Band gap of a local-pseudopotential model of AlSb in the wurtzite structure

The lattice is hexagonal (P6₃mc), with a = 4.33 Å and c/a = 1.64. In hexagonal axes (120°), a primitive cell has Al at (1/3, 2/3, 0) and (2/3, 1/3, 1/2), and Sb at (1/3, 2/3, 3/8) and (2/3, 1/3, 7/8). Reciprocal vectors G = (h, j, l) have integer entries, and a position τ has phase G·τ = 2π(hτ₁ + jτ₂ + lτ₃).

In eV, an electron has H = 10.7 |k + G|² + V, where |G|² = h² + hj + j² + (3/4)(la/c)², with no spin–orbit coupling and no cutoff on G. V(G) is the mean of w exp(−iG·τ) over the four atoms' positions τ. The model's form factors w vanish except at these G and their images under symmetry:

G | G² | w of Al | w of Sb
(1, 0, 0) | 1 | −2.28 | −4.03
(0, 0, 2) | 1.115 | −2.05 | −3.69
(1, 0, 1) | 1.279 | −1.81 | −3.2
(1, 0, 2) | 2.115 | −0.39 | −1.27
(1, 1, 0) | 3 | 0.64 | −0.09
(1, 0, 3) | 3.510 | 0.95 | 0.29
(2, 0, 0) | 4 | 1.09 | 0.52
(1, 1, 2) | 4.115 | 1.09 | 0.54
(2, 0, 1) | 4.279 | 1.06 | 0.56
(0, 0, 4) | 4.462 | 1.02 | 0.57

The lowest eight bands Eₙ(k) are filled. Bound the gap Δ = min E₉(k) − max E₈(k) over the whole zone.

Bounds on V, |k| and the bands are rounded outwards (lower ones down, upper ones up), and scaled squared distances up. Unless stated otherwise, percentages and bounds on Δ come from the printed numbers.

Each species' structure factor gives the Fourier coefficients:

G | count | Σ exp(−iG·τ), Al | Σ exp(−iG·τ), Sb | V(G)
(1, 0, 0) | 6 | −1 | −1 | 1.578
(0, 0, 2) | 2 | 2 | 2i | −1.025 − 1.845i
(1, 0, 1) | 12 | −1.732i | −1.225 + 1.225i | 0.98 − 0.196i
(1, 0, 2) | 12 | −1 | −i | 0.098 + 0.318i
(1, 1, 0) | 6 | 2 | 2 | 0.275
(1, 0, 3) | 12 | −1.732i | −1.225 − 1.225i | −0.089 − 0.500i
(2, 0, 0) | 6 | −1 | −1 | −0.403
(1, 1, 2) | 12 | 2 | 2i | 0.545 + 0.27i
(2, 0, 1) | 12 | 1.732i | 1.225 − 1.225i | 0.172 + 0.287i
(0, 0, 4) | 2 | 2 | −2 | 0.225

With their counts, the sizes add up to about 51.6, and subdividing the cell proves V ≥ −15.2. Symmetry and time reversal leave 1/24 of the zone, a polyhedron with corners Γ = (0, 0, 0), A = (0, 0, 1/2), M = (1/2, 0, 0), L = (1/2, 0, 1/2), K = (1/3, 1/3, 0) and H = (1/3, 1/3, 1/2). There |k| ≤ 0.635, so beyond a cutoff H ≥ d(G) = 10.7(|G| − 0.635)² − 15.2. Once every d exceeds 11, the Ritz matrix minus Σ V|G⟩⟨G|V/(d − 11) over omitted waves (Schur) is a lower matrix, whose levels below 11 eV are lower bounds. Where a coarse search puts the edges, the two matrices give:

waves | next G² | least d | E₈ at Γ | E₉ at Γ
55 | 3.51 | 1 | ≤ 7.82, no lower bound | ≤ 8.89, no lower bound
135 | 6.51 | 24 | [7.15, 7.34] | [8.41, 8.59]
263 | 9.51 | 49 | [7.264, 7.286] | [8.526, 8.541]
463 | 13.66 | 85 | [7.27657, 7.27696] | [8.53410, 8.53478]

With 463 waves, the main points of the zone have these levels.

k | levels for V = 0 | lower bands, roughly | E₈ | E₉
Γ | 0, 2.98 (×2), 10.70 (×6) | −3.2, −2.0, 2.1, 6.3, 6.3, 7.0, 7.3 | [7.27, 7.28] | [8.53, 8.54]
A | 0.75 (×2), 6.71 (×2), 11.45 (×12) | −2.7, −2.7, 4.0, 4.0, 6.7, 6.7, 6.7 | [6.69, 6.70] | [9.17, 9.18]
M | 2.68 (×2), 5.66 (×4), 8.03 (×2), 11.01 (×4) | −2.0, −1.5, 2.0, 2.7, 4.1, 5.2, 5.4 | [6.32, 6.33] | [8.87, 8.88]
L | 3.42 (×4), 8.77 (×4), 9.39 (×4) | −1.7, −1.7, 2.1, 2.1, 5.6, 5.6, 5.7 | [5.66, 5.67] | [8.92, 8.93]
K | 3.57 (×3), 6.55 (×6) | −1.6, −1.6, 2.4, 2.4, 3.8, 4.9, 4.9 | [5.11, 5.12] | [9.54, 9.55]
H | 4.31 (×6), 10.28 (×6) | −1.6, −1.6, 2.1, 2.1, 4.3, 4.3, 5.9 | [5.89, 5.91] | [9.69, 9.70]

In between, H(k) − 10.7|k|² is affine in k. So on a tetrahedron, the top Ritz value in the centre's eight valence states is convex, and its corner values bound E₈ from above. For E₉, add to the lower matrix a large multiple of the projector on the centre's eight lowest states. That has rank eight, so the least eigenvalue μ is still at most E₉. For any point c, μ − 10.7|k − c|² is concave in k, so its least value at the corners bounds the whole cell. With rounded entries, twelve tetrahedra give E₉ ≥ 7.56:

corners (worst 6 cells) | μ there | c | 10.7 × squared distance to c | least difference
(1/4, 0, 1/4), A, L, (1/6, 1/6, 1/4) | 8.98, 8.31, 8.18, 9.31 | (0.26, 0, 0.5) | 0.19, 0.73, 0.62, 0.42 | 7.56
(1/6, 1/6, 1/4), A, L, (1/6, 1/6, 1/2) | 9.25, 8.31, 8.21, 10.16 | (0.26, 0, 0.5) | 0.42, 0.73, 0.62, 0.23 | 7.58
(1/6, 1/6, 1/4), M, K, H | 9.23, 7.92, 9.11, 8.66 | (0.45, 0.09, 0.14) | 0.73, 0.13, 0.54, 0.87 | 7.79
Γ, (1/4, 0, 0), (1/6, 1/6, 0), (1/6, 1/6, 1/4) | 7.90, 8.97, 10.26, 9.50 | Γ | 0, 0.67, 0.90, 1.08 | 7.90
Γ, (1/4, 0, 0), (1/4, 0, 1/4), (1/6, 1/6, 1/4) | 7.92, 9.16, 9.01, 9.52 | Γ | 0, 0.67, 0.86, 1.08 | 7.92
(1/6, 1/6, 1/4), M, L, H | 9.50, 8.32, 8.15, 8.85 | (0.48, 0.04, 0.31) | 0.81, 0.30, 0.13, 0.80 | 8.02

Conversely, E₈ ≥ 7.27657 at Γ and E₉ ≤ 8.53478 there too, so Δ ≤ 1.25821. The slack is the distance to that, as a share of its size. Now bisect the worst cell repeatedly, each half keeping its parent's bound if that is better. Here the corner values and distances aren't rounded.

tetrahedra | max E₈ ≤ | min E₉ ≥ | Δ ≥ | slack | time
3 + 3 | 9.85 | 6.89 | −2.96 | 335% | 2.0 s
12 + 12 | 8.21 | 7.57 | −0.64 | 151% | 10 s
50 + 50 | 7.44 | 8.31 | 0.87 | 31% | 44 s
200 + 200 | 7.2782 | 8.5341 | 1.2559 | 0.18% | 170 s

So 1.2559 ≤ Δ ≤ 1.25821 eV in this model. Before rounding, the cutoff's uncertainty in the two levels behind the upper bound makes up 46% of this interval. Discarding the cells whose bounds rule them out puts the maximum within 0.15 of Γ and the minimum within 0.005 of Γ, up to symmetry. The direct gap at Γ is at most 8.53478 − 7.27657 = 1.25821, and so within 0.00231 of Δ.

Measured from E₈ at Γ, band 9 at three of these points depends on the six shells with the largest sums of |V(G)|² as follows.

w set to 0 at | Γ | M | L
no shell | [1.25, 1.27] | [1.59, 1.61] | [1.64, 1.66]
G² = 1 | [0.59, 0.60] | [−0.39, −0.38] | [−0.46, −0.45]
G² = 1.115 | [0.11, 0.12] | [0.11, 0.13] | [−0.85, −0.84]
G² = 1.279 | [0.50, 0.51] | [0.68, 0.69] | [1.21, 1.22]
G² = 3.510 | [1.51, 1.52] | [1.99, 2.00] | [1.70, 1.71]
G² = 4.115 | [0.12, 0.13] | [0.94, 0.95] | [0.98, 0.99]
G² = 4.279 | [1.51, 1.52] | [1.79, 1.80] | [1.87, 1.88]